Bounds on the addition energy of an 11-site piece of the triangular lattice in the extended Hubbard model

The sites, with one orbital each, lie on a triangular grid:

 1   2       3   4
   5   6   7   8   9
            10  11

The 18 nearest-neighbour bonds are 1–2, 3–4, 5–6–7–8–9, 10–11, 1–5, 2–5, 2–6, 3–7, 3–8, 4–8, 4–9, 7–10, 8–10, 8–11 and 9–11. The Hamiltonian is H = −t Σ hᵢⱼ + U Σ nᵢ↑nᵢ↓ + V Σ (nᵢ − 1)(nⱼ − 1), where hᵢⱼ = Σσ (c†ᵢσ cⱼσ + h.c.) hops along a bond. Here t = 1, U = 4 and V = 1.5 on the bonds, so energies are in units of t.

E(N) is the lowest energy of this finite lattice model with N electrons and any spin. We bound Δ = E(11) + E(9) − 2E(10).

Bounds are rounded outwards (lower ones down, upper ones up). Differences and percentages come from the printed numbers.

The one-electron levels are −3.691, −2.609, −1.150, −1, −0.031, 1 (three times), 1.539, 1.742 and 2.200, so 10 free electrons close a shell below a gap of 1.031. The interaction alone is least for occupations such as 11101102110, 11111111110 and 11111111111, with 9, 10 and 11 electrons.

energy | N = 9 | N = 10 | N = 11 | second difference
free electrons | −16.931 | −16.962 | −15.962 | 1.031
least interaction energy | −0.5 | 0 | 0 | −0.5
best determinant found (upper bounds) | −12.100 | −10.779 | −8.531 | 0.927
Lanczos vector (upper bounds) | −13.118 | −12.001 | −9.612 | 1.272

The Lanczos vectors have spins 1/2, 0 and 1/2. To prove Δ > 0, lower bounds on E(9) and E(11) must add up to more than 2×(−12.001) = −24.002. For each N we minimize ⟨H⟩ over moments for which ⟨A†B⟩ is a positive semidefinite matrix and ⟨A†(Σnᵢ − N)⟩ = 0, averaging over the four permutations of the sites that preserve H, and verify the dual solution in interval arithmetic. For N = 9 and 11 every multiplet has a member with total Sᶻ = ½, so that is fixed too. Rung 0 draws A and B from 1, cᵢσ, nᵢ, nᵢ↑nᵢ↓, cᵢ↑cᵢ↓ and the spins Sᵢ, and each later rung adds a family, all together with adjoints, spin-rotated images and i ↔ j.

rung | added | most moments | seconds | E(9) ≥ | E(10) ≥ | E(11) ≥ | Δ ≥ | Δ ≤
0 | – | 431 | 0.4 | −18.113 | −17.402 | −15.514 | −9.625 | 12.074
1 | nᵢ↓cᵢ↑ on the 11 sites | 617 | 0.6 | −16.690 | −15.843 | −13.636 | −6.324 | 8.956
2 | Sᶻᵢcⱼ↑ + S⁻ᵢcⱼ↓ on the 18 bonds | 1738 | 5.8 | −16.579 | −15.616 | −13.308 | −5.885 | 8.502
3 | nᵢcⱼ↑ on the 18 bonds | 3445 | 30 | −13.697 | −12.744 | −10.627 | −0.322 | 2.758

No rung decides the sign of Δ, which the trial states put at 1.272. The last brackets on the three energies are 0.579, 0.743 and 1.015 wide, which makes that on Δ 3.080 wide, or 242% of the trial states' |Δ|.

Rung 2 gives these bounds when it is told less about the sector.

rung 2 with | E(9) ≥ | E(10) ≥ | E(11) ≥ | Δ ≥ | Δ ≤
no condition on Sᶻ | −16.629 | −15.616 | −13.355 | −5.982 | 8.502
only ⟨Σnᵢ⟩ = N | −16.657 | −15.647 | −13.386 | −6.041 | 8.564

These are some of the last rung's uncertified moments, with the symmetry-averaged trial states' in brackets.

moment | N = 9 | N = 10 | N = 11
⟨n₁⟩ | 0.850 (0.844) | 1.039 (1.123) | 1.071 (0.969)
⟨n₂⟩ | 0.685 (0.657) | 0.747 (0.698) | 0.939 (1.083)
⟨n₃⟩ | 0.834 (0.844) | 0.951 (0.965) | 1.054 (1.011)
⟨n₄⟩ | 0.857 (0.883) | 0.919 (0.876) | 1.010 (0.929)
⟨n₆⟩ | 0.899 (0.885) | 1.061 (1.208) | 1.088 (1.033)
⟨n₇⟩ | 0.906 (0.932) | 0.939 (0.861) | 1.012 (1.086)
⟨n₈⟩ | 0.756 (0.722) | 0.755 (0.740) | 0.762 (0.730)
Σ⟨nᵢ↑nᵢ↓⟩ | 1.132 (1.190) | 1.497 (1.681) | 1.837 (1.875)

Around other electron numbers, rung 2 gives:

N | E(N) ≥ | E(N) ≤ | Δ ≥ | trial Δ | Δ ≤
6 | −12.993 | −10.221 | – | – | –
7 | −15.286 | −12.158 | −5.264 | 0.982 | 7.238
8 | −16.587 | −13.113 | −5.639 | 0.950 | 7.898
9 | −16.579 | −13.118 | −5.967 | 1.122 | 8.044
10 | −15.616 | −12.001 | −5.885 | 1.272 | 8.502
11 | −13.308 | −9.612 | −6.697 | 0.552 | 7.944
12 | −10.305 | −6.671 | −6.401 | 0.810 | 8.078
13 | −6.435 | −2.920 | −6.209 | 0.806 | 7.836
14 | −1.744 | 1.637 | – | – | –